15 free fermions in a nonomino

· A · · ·
· B C D E
F G H · ·
· I · · ·

A to I are unit squares. Spinless fermions fill the lowest 15 levels λₙ of the continuum −∇² in their union, which has hard walls. Bound each level and the total energy. Which level is sin πx sin πy?

Bounds are rounded outwards (lower ones down, upper ones up). Gaps and percentages come from the printed bounds.

With area 9, the Li–Yau bound on the sum is 2π×15²/9 ≥ 157.0. Cutting the region into rectangles, and freeing each side that isn't entirely wall, lowers every level. A rectangle's levels are π² times the sum of (half-waves/length)² along x and y:

piece | size | hard on | levels/π²
AB | 1×2 | left, top | (1/2)² + (1/4)² = 5/16; (1/2)² + (3/4)² = 13/16; (1/2)² + (5/4)² = 29/16; too high: (3/2)² + (1/4)² = 37/16
C | 1×1 | top | 0 + (1/2)² = 1/4; 1 + (1/2)² = 5/4; 0 + (3/2)² = 9/4; too high: 1 + (3/2)² = 13/4
DE | 2×1 | right, bottom, top | (1/4)² + 1 = 17/16; (3/4)² + 1 = 25/16; too high: (5/4)² + 1 = 41/16
F | 1×1 | left, bottom, top | (1/2)² + 1 = 5/4; too high: (3/2)² + 1 = 13/4
GH | 2×1 | right | (1/4)² + 0 = 1/16; (3/4)² + 0 = 9/16; (1/4)² + 1 = 17/16; (3/4)² + 1 = 25/16; (5/4)² + 0 = 25/16; too high: (5/4)² + 1 = 41/16
I | 1×1 | left, right, bottom | 1 + (1/2)² = 5/4; too high: 1 + (3/2)² = 13/4

Hard partitions raise every level:

piece | size | levels/π²
A, F, I | 1×1 | 1 + 1 = 2; too high: 1 + 2² = 5
BCGH | 2×2 | (1/2)² + (1/2)² = 1/2; (1/2)² + 1 = 5/4; 1 + (1/2)² = 5/4; 1 + 1 = 2; (1/2)² + (3/2)² = 5/2; (3/2)² + (1/2)² = 5/2; 1 + (3/2)² = 13/4; (3/2)² + 1 = 13/4; (1/2)² + 2² = 17/4; 2² + (1/2)² = 17/4; too high: (3/2)² + (3/2)² = 9/2
DE | 2×1 | (1/2)² + 1 = 5/4; 1 + 1 = 2; (3/2)² + 1 = 13/4; (1/2)² + 2² = 17/4; too high: 1 + 2² = 5

Crouzeix–Raviart levels μₙ on triangles of diameter at most h give 1/λₙ ≤ 1/μₙ + (0.1893h)² (Liu). This proves λ₁₇ ≥ 35.7, which lets the Lehmann–Goerisch method turn 16 piecewise polynomial Ritz functions into lower bounds. Level by level, there are four lower bounds and two upper ones:

n | ≥ cut | ≥ enclosing 5×4 box | ≥ Liu | ≥ Lehmann | ≤ Ritz | ≤ partitioned
1 | 0.61 | 1.01 | 3.99 | 4.03496 | 4.03499 | 4.94
2 | 2.46 | 2.19 | 8.02 | 8.12323 | 8.12328 | 12.34
3 | 3.08 | 2.86 | 9.87 | 9.96300 | 9.96304 | 12.34
4 | 5.55 | 4.04 | 11.30 | 11.37493 | 11.37495 | 12.34
5 | 8.01 | 4.16 | 13.37 | 13.46582 | 13.46585 | 19.74
6 | 10.48 | 5.94 | 14.00 | 14.13548 | 14.13553 | 19.74
7 | 10.48 | 6.02 | 15.41 | 15.51096 | 15.51098 | 19.74
8 | 12.33 | 6.93 | 16.81 | 16.92661 | 16.92664 | 19.74
9 | 12.33 | 7.13 | 19.60 | 19.73920 | 19.73921 | 19.74
10 | 12.33 | 8.78 | 21.94 | 22.17795 | 22.17800 | 24.68
11 | 15.42 | 9.10 | 22.01 | 22.29496 | 22.29509 | 24.68
12 | 15.42 | 10.26 | 24.30 | 24.56490 | 24.56507 | 32.08
13 | 15.42 | 10.48 | 27.81 | 28.18221 | 28.18259 | 32.08
14 | 17.88 | 11.44 | 29.25 | 29.62186 | 29.62264 | 32.08
15 | 22.20 | 11.86 | 29.68 | 30.08808 | 30.08872 | 41.95

Below, bracketing sums the cut and partitioned columns, and the finer Liu row and the last row sum theirs. The other rows are separate runs. Rows with a polynomial degree use Lehmann–Goerisch and Ritz, on meshes that are plain or graded towards the re-entrant corners. Liu's totals are compared with the last upper bound.

method | size | total ≥ | total ≤ | gap/upper | time
bracketing | 6 and 5 pieces | 164 | 329 | 50% | –
Liu, h = 0.35 | 396 edges | 235.7 | – | 13% | 40 ms
Liu, h = 0.088 | 6768 edges | 267.3 | – | 1.1% | 0.7 s
degree 2 | 109 functions | no bound, as Ritz value 16 is 37.89 | 285.0 | – | 5 ms
degree 3 | 271 functions | 263.3 | 271.3 | 2.9% | 20 ms
degree 3, graded | 781 functions | 268.9 | 270.6 | 0.63% | 40 ms
degree 5, graded | 3711 functions | 270.2041 | 270.2066 | 0.00093% | 0.3 s

The function sin πx sin πy vanishes on every grid line, so 2π² = 19.739… is an exact level. Only the enclosure of λ₉ contains it, so it is that level, and simple. It has 9 nodal domains, which is all that Courant's theorem allows.